Is the CCSD density matrix that of any state? H₂GeBH with B–Ge at 2.8 Å, (8e, 9o)

The model geometry is Cs, with these bond lengths in Å: B–Ge 1.90; B–H1 1.19; Ge–H2, Ge–H3 1.53. Angles: H2–Ge–B 115°, H1–B–Ge 159°. Dihedral: H2–Ge–B–H1 114°. From there B–Ge is set to 2.8 Å, the pieces moving rigidly. H is the Coulomb Hamiltonian of 8 electrons in the 9 natural orbitals of a ¹A′ CASSCF/cc-pVDZ solution, with 16 inner orbitals (12 a′, 4 a″) kept full. This finite model is defined by its integrals in double precision, and its lower bounds say nothing about the continuum.

Orbitals (Cs labels; main atomic weights):
1 (a′): σ(Ge–H); Ge 4s 52%, H2/H3 1s 41%
2 (a″): σ(Ge–H); H2/H3 1s 58%, Ge 4p 41%
3 (a′): σ(B–Ge); Ge 4p 37%, B 2p 24%, B 2s 24%
4 (a′): π(B–Ge); Ge 4p 40%, B 2p 28%, B 2s 20%
5 (a′): π*(B–Ge); B 2p 53%, Ge 4p 40%
6 (a′): σ*(B–Ge); Ge 4p 36%, B 2p 29%, Ge 4s 14%
7 (a″): B 2p
8 (a′): σ*(Ge–H); H2/H3 1s 41%, Ge 4p 39%
9 (a″): σ*(Ge–H); Ge 4p 51%, H2/H3 1s 36%

The determinant Φ with occupations |222200000⟩ lies at −2101.5447 hartree. E is H's lowest singlet eigenvalue, in millihartree (mEh) from there, and −E will be called the correlation energy. Which positivity conditions do the CCSD moments break, and does that take the CCSD energy below E?

Energy bounds are rounded outwards (lower ones down, upper ones up), and the Hartree–Fock, MP2, CCSD and CCSD(T) energies towards E. The bounds' gaps, and the percentages that follow, come from the printed numbers.

⟨H⟩ is linear in the one- and two-electron density matrices (the moments), so its minimum under conditions that every state obeys is a lower bound, here certified in interval arithmetic. The minimizing moments are called the optimum. With annihilators a, occupations n = a†a and their total N, ⟨B†B⟩ ≥ 0 for any linear combination B of monomials aa (D), a†a† (Q) or a†a (G). For aaa (T1) or a†aa (T2), the three-electron terms cancel in ⟨B†B + BB†⟩ ≥ 0. The moments are spin-invariant, and obey the sum rules ⟨X(N − 8)⟩ = ⟨XS_z⟩ = 0 for X = 1 or a†a.

Full CI (2,688 ¹A′ functions) gives a state Ψ with the leading weights |222200000⟩ 0.805, |222020000⟩ 0.109, |220202000⟩ 0.015, |221111000⟩ 0.0089, |221100200⟩ 0.0064, |222000200⟩ 0.0043. Ψ proves E ≤ −108.182 and is numerically exact, so a lower bound's gap to that is its own slack. MP2, CCSD (iterated from the CISD amplitudes) and CCSD(T) are floating-point values for the same H, on the restricted Hartree–Fock solution that Φ relaxes to. Its HOMO–LUMO gap is 0.31 hartree. In mEh from Φ, it lies at −14.336, MP2 at −62.359, CCSD at −103.977 and CCSD(T) at −106.302.

The CCSD moments are symmetrized matrix elements between its left (Λ) and right states. They obey the sum rules and give its energy, but since the two states differ, squares need not be positive. Like the optima, they are uncertified. In this selection, n with no arrow counts both spins, and S is an orbital's spin.
rounded mean of | Ψ | CCSD | DQG+T1+T2 | DQG
n₁ | 1.982 | 1.983 | 1.981 | 1.965
n₂ | 1.969 | 1.971 | 1.968 | 1.961
n₃ | 1.913 | 1.931 | 1.909 | 1.886
n₄ | 1.722 | 1.765 | 1.718 | 1.712
n₅ | 0.258 | 0.213 | 0.262 | 0.257
n₆ | 0.074 | 0.055 | 0.077 | 0.097
n₇ | 0.036 | 0.038 | 0.038 | 0.057
n₈ | 0.027 | 0.025 | 0.027 | 0.036
n₉ | 0.020 | 0.020 | 0.021 | 0.029
a†₅↑a†₅↓a₄↓a₄↑ | −0.312 | −0.292 | −0.311 | −0.311
a†₆↑a†₆↓a₃↓a₃↑ | −0.131 | −0.118 | −0.133 | −0.155
a†₇↑a†₇↓a₄↓a₄↑ | −0.060 | −0.064 | −0.061 | −0.068
S₄·S₅ | −0.007 | −0.004 | −0.007 | −0.009
S₃·S₆ | −0.006 | −0.004 | −0.006 | −0.011

An eigenvalue is the least value of a condition's mean square over B with coefficients of norm 1. For the CCSD moments:
condition | eigenvalue | its operator B
D | −0.00085 | 0.65 a₅↓a₅↑ + 0.64 a₆↓a₆↑ + 0.20 a₄↓a₄↑ − 0.14 a₆↓a₅↑ + 0.14 a₆↑a₅↓ + …
Q | −0.00079 | 0.67 a†₃↑a†₃↓ − 0.44 a†₃↑a†₄↓ + 0.44 a†₃↓a†₄↑ + 0.28 a†₄↑a†₄↓ − 0.19 a†₂↑a†₂↓ + …
G | −0.0014 | 0.49 a†₃↑a₅↑ + 0.49 a†₃↓a₅↓ + 0.44 a†₄↑a₆↑ + 0.44 a†₄↓a₆↓ − 0.14 a†₄↑a₈↑ + …
T1 | −0.00051 | 0.89 a₇↑a₄↑a₃↑ + 0.33 a₉↑a₄↑a₃↑ + 0.18 a₇↑a₆↑a₃↑ − 0.17 a₇↑a₅↑a₄↑ + …
T2 | −0.0028 | 0.42 n₅↓a₄↑ + 0.40 n₅↑a₄↑ − 0.32 a†₄↓a₅↓a₅↑ − 0.24 n₄↓a₄↑ + 0.18 n₇↓a₄↑ + …

CCSD violates D, for example on orbitals 3 [σ(B–Ge)], 4 [π(B–Ge)], 5 [π*(B–Ge)] and 6 [σ*(B–Ge)]. Take B₁ = a₄↑a₃↑ and B₂ = a₆↑a₅↑.
rounded mean of | Ψ | CCSD
B₁†B₁ = n₃↑n₄↑ | 0.82845 | 0.85185
B₂†B₂ = n₅↑n₆↑ | 0.01020 | 0.00399
B₁†B₂ = a†₃↑a†₄↑a₆↑a₅↑ | 0.05124 | 0.05927
In the last column the cross term's size exceeds the Cauchy–Schwarz limit √(0.85185×0.00399) = 0.05830. For B = B₁ − 13B₂, ⟨B†B⟩ = 0.85185 + 169×0.00399 − 26×0.05927 = −0.01486, against 1.22001 in Ψ.

CCSD violates Q, for example on orbitals 3 [σ(B–Ge)], 4 [π(B–Ge)], 5 [π*(B–Ge)] and 6 [σ*(B–Ge)]. Take B₁ = a†₅↑a†₆↑, B₂ = a†₄↑a†₅↑ and B₃ = a†₃↑a†₄↑.
rounded mean of | Ψ | CCSD
B₁†B₁ = (1−n₅↑)(1−n₆↑) = 1 − n₅↑ − n₆↑ + n₅↑n₆↑ | 0.84422 | 0.86969
B₂†B₂ = (1−n₄↑)(1−n₅↑) = 1 − n₄↑ − n₅↑ + n₄↑n₅↑ | 0.01416 | 0.01437
B₃†B₃ = (1−n₃↑)(1−n₄↑) = 1 − n₃↑ − n₄↑ + n₃↑n₄↑ | 0.01121 | 0.00423
B₁†B₂ = (1 − n₅↑)a†₄↑a₆↑ | −0.00240 | 0.01250
B₁†B₃ = a₆↑a₅↑a†₃↑a†₄↑ = a†₃↑a†₄↑a₆↑a₅↑ | 0.05124 | 0.05927
B₂†B₃ = (1 − n₄↑)a†₃↑a₅↑ | 0.00521 | 0.00275
For B = B₁ + 2B₂ − 15B₃, the last column gives ⟨B†B⟩ = 0.86969 + 4×0.01437 + 225×0.00423 + 4×0.01250 − 30×0.05927 − 60×0.00275 = −0.01418, against 1.56371 in Ψ.

The lower bounds L are:
conditions | L | gap over −E | seconds
DQ | −811.147 | 650% | 0.3
DQG | −130.973 | 21% | 0.5
DQG+T1 | −116.963 | 8.1% | 1.4
DQG+T1+T2 | −109.113 | 0.86% | 14
Each comes with an identity ⟨H⟩ − L = a sum of squares, which holds for any moments that obey the sum rules. Split by condition, the certificates found give, in mEh:
certificate | moments | D | Q | G | T1 | T2 | rounding | ⟨H⟩ − L
DQ | Ψ | 575.936 | 127.029 | – | – | – | 0.000 | 702.965
DQ | CCSD | 583.019 | 124.151 | – | – | – | 0.000 | 707.170
DQG | Ψ | 4.030 | 3.312 | 15.449 | – | – | 0.000 | 22.791
DQG | CCSD | 4.412 | 3.564 | 19.020 | – | – | 0.000 | 26.996
DQG+T1 | Ψ | 0.406 | 0.284 | 2.950 | 5.140 | – | 0.001 | 8.781
DQG+T1 | CCSD | 0.648 | 0.434 | 5.815 | 6.088 | – | 0.001 | 12.986
DQG+T1+T2 | Ψ | 0.053 | 0.049 | 0.122 | 0.013 | 0.694 | 0.000 | 0.931
DQG+T1+T2 | CCSD | 0.322 | 0.233 | 0.416 | 0.034 | 4.131 | 0.000 | 5.136

CCSD is at least 4.205 mEh above E (about 3.9% of −E), although no state has its moments. CCSD(T) is at least 1.880 mEh above E (about 1.7% of −E). MP2 is at least 45.823 mEh above E (about 42% of −E).